How a Zeeman field on F polarizes the rest of HGeF

HGeF lies in the yz plane, with z pointing from Ge to F and H on the +y side. It has Ge–H = 1.62 Å, Ge–F = 1.77 Å and ∠HGeF = 95°. Ĥ is the Coulomb Hamiltonian of 12 electrons (30 more are frozen) in 9 orbitals: 12a′² 13a′² 14a′² 5a″² 15a′² 16a′² of Hartree–Fock (RHF) in cc-pVDZ, and the 3 virtual combinations closest to the STO-3G space. Its rounded integrals define a finite-basis problem, not the continuum one. Energies are in Eh, with totals counted from E(RHF) = −2175.359 Eh. The Fock levels are 12a′ −1.517 (87% on F), 13a′ −0.714 (49% on F), 14a′ −0.615 (90% on F), 5a″ −0.600 (95% on F), 15a′ −0.543 (39% on F), 16a′ −0.359 (69% on Ge), 6a″ 0.091 (95% on Ge), 17a′ 0.299 (80% on Ge) and 18a′ 0.397 (58% on Ge). Percentages are uncertified weights of orbitals on atoms and, below, of vectors in excitations i → a of the RHF determinant (only the largest are listed).

ψ is the lowest of 1316 ¹A′ states (in Cs), with energy E₀. Let O_b be the valence spin S_z on atom b, in Löwdin-orthogonalized projections of the valence STO-3G functions. Adding −εO_a to Ĥ, where a is F, changes ⟨O_b⟩ by εR_b to first order. Bound R_b, first when b is H. Bounds are rounded outwards. Widths are taken from the printed bounds; other table entries, intermediate steps and diagnostics use unrounded values.

As an exception, the self-response's ratio to the uncoupled one comes from the printed numbers. Its range is rounded outwards.

R_b = 2⟨f|K⁻¹|g⟩, where K = Ĥ − E₀, and f and g are O_aψ and O_bψ, both triplets. An untimed diagonalization, then verified, supplies ψ and the gap in K ⪰ Δ for each symmetry in which f has a part:
symmetry | states | lowest state | Δ | f consists of | ‖f‖ | ‖g‖ | ⟨f, g⟩
³A′ | 1680 | 89% 16a′ → 17a′ | 0.308 | 22% 5a″ → 6a″ and 17% 12a′ → 17a′ | 0.3656 | 0.3826 | −0.0034

For any x and y, with residuals r = f − Kx and s = g − Ky, J = ⟨f, y⟩ + ⟨x, s⟩ is off by ⟨r|K⁻¹|s⟩. As ‖2K⁻¹ − 1/Δ‖ ≤ 1/Δ, R_b lies in 2J + (⟨r, s⟩ ± ‖r‖‖s‖)/Δ (Barnsley–Robinson). With x = y = 0 this is (−0.003405 ± 0.3656×0.3826)/0.308 ≈ [−0.47, 0.45]. Taking x = f/ω, with f's mean excitation energy ω = 0.605, and y likewise, gives −0.0207 + (0.001043 ± 0.2280×0.09801)/0.308 ≈ [−0.09, 0.06]. Later rows make J stationary in larger spaces: the span of O_cψ over all atoms c, or excitations of the determinant. Widths are relative to the uncertified R_b = −0.0210.
x and y | dimension | ms | 2J | centre shift | ± | R_b | relative width | R_a
x = y = 0 | 0 | 8 | 0 | −0.011 | 0.454 | [−0.47, 0.45] | 4380% | [0.00, 0.87]
x ∝ f, y ∝ g | 1 | 15 | −0.021 | 0.003 | 0.073 | [−0.09, 0.06] | 714% | [0.44, 0.79]
span of all O_cψ | 2 | 12 | −0.021 | 0.001 | 0.072 | [−0.10, 0.06] | 762% | [0.44, 0.78]
singles | 11 | 27 | −0.018 | −0.008 | 0.205 | [−0.24, 0.18] | 2000% | [0.46, 0.89]
up to doubles | 107 | 28 | −0.02 | −0.001 | 0.14 | [−0.17, 0.12] | 1380% | [0.52, 0.73]
up to triples | 502 | 37 | −0.0211 | −0.0001 | 0.0116 | [−0.033, −0.009] | 114% | [0.565, 0.583]
up to quadruples | 1147 | 100 | −0.02107 | 0.00008 | 0.00221 | [−0.0233, −0.0187] | 22% | [0.5668, 0.5703]
up to quintuples | 1590 | 190 | −0.0210451 | 0.0000005 | 0.0000076 | [−0.021053, −0.021037] | 0.076% | [0.567332, 0.567338]

The 2 vectors made from the correlated ψ give an interval 1.8 times narrower than the 107 excitations of the determinant.

For all atoms, beside the uncertified sum over uncoupled RHF orbitals:
b | bonds from F | ⟨f, g⟩ | uncoupled | x ∝ f, y ∝ g | span of all O_cψ | up to quintuples | first of all the trial spaces to fix the sign
F | 0 | 0.1337 | 0.221 | [0.44, 0.79] | [0.44, 0.78] | [0.567332, 0.567338] | x ∝ f, y ∝ g
Ge | 1 | −0.1303 | −0.211 | [−0.85, −0.40] | [−0.78, −0.40] | [−0.546299, −0.546282] | x ∝ f, y ∝ g
H | 2 | −0.0034 | −0.010 | [−0.09, 0.06] | [−0.10, 0.06] | [−0.021053, −0.021037] | up to triples

Alternation of the sign with the number of bonds provably fails at H. By the best bounds on R_a, the self-response is 2.56 to 2.57 times the uncoupled one.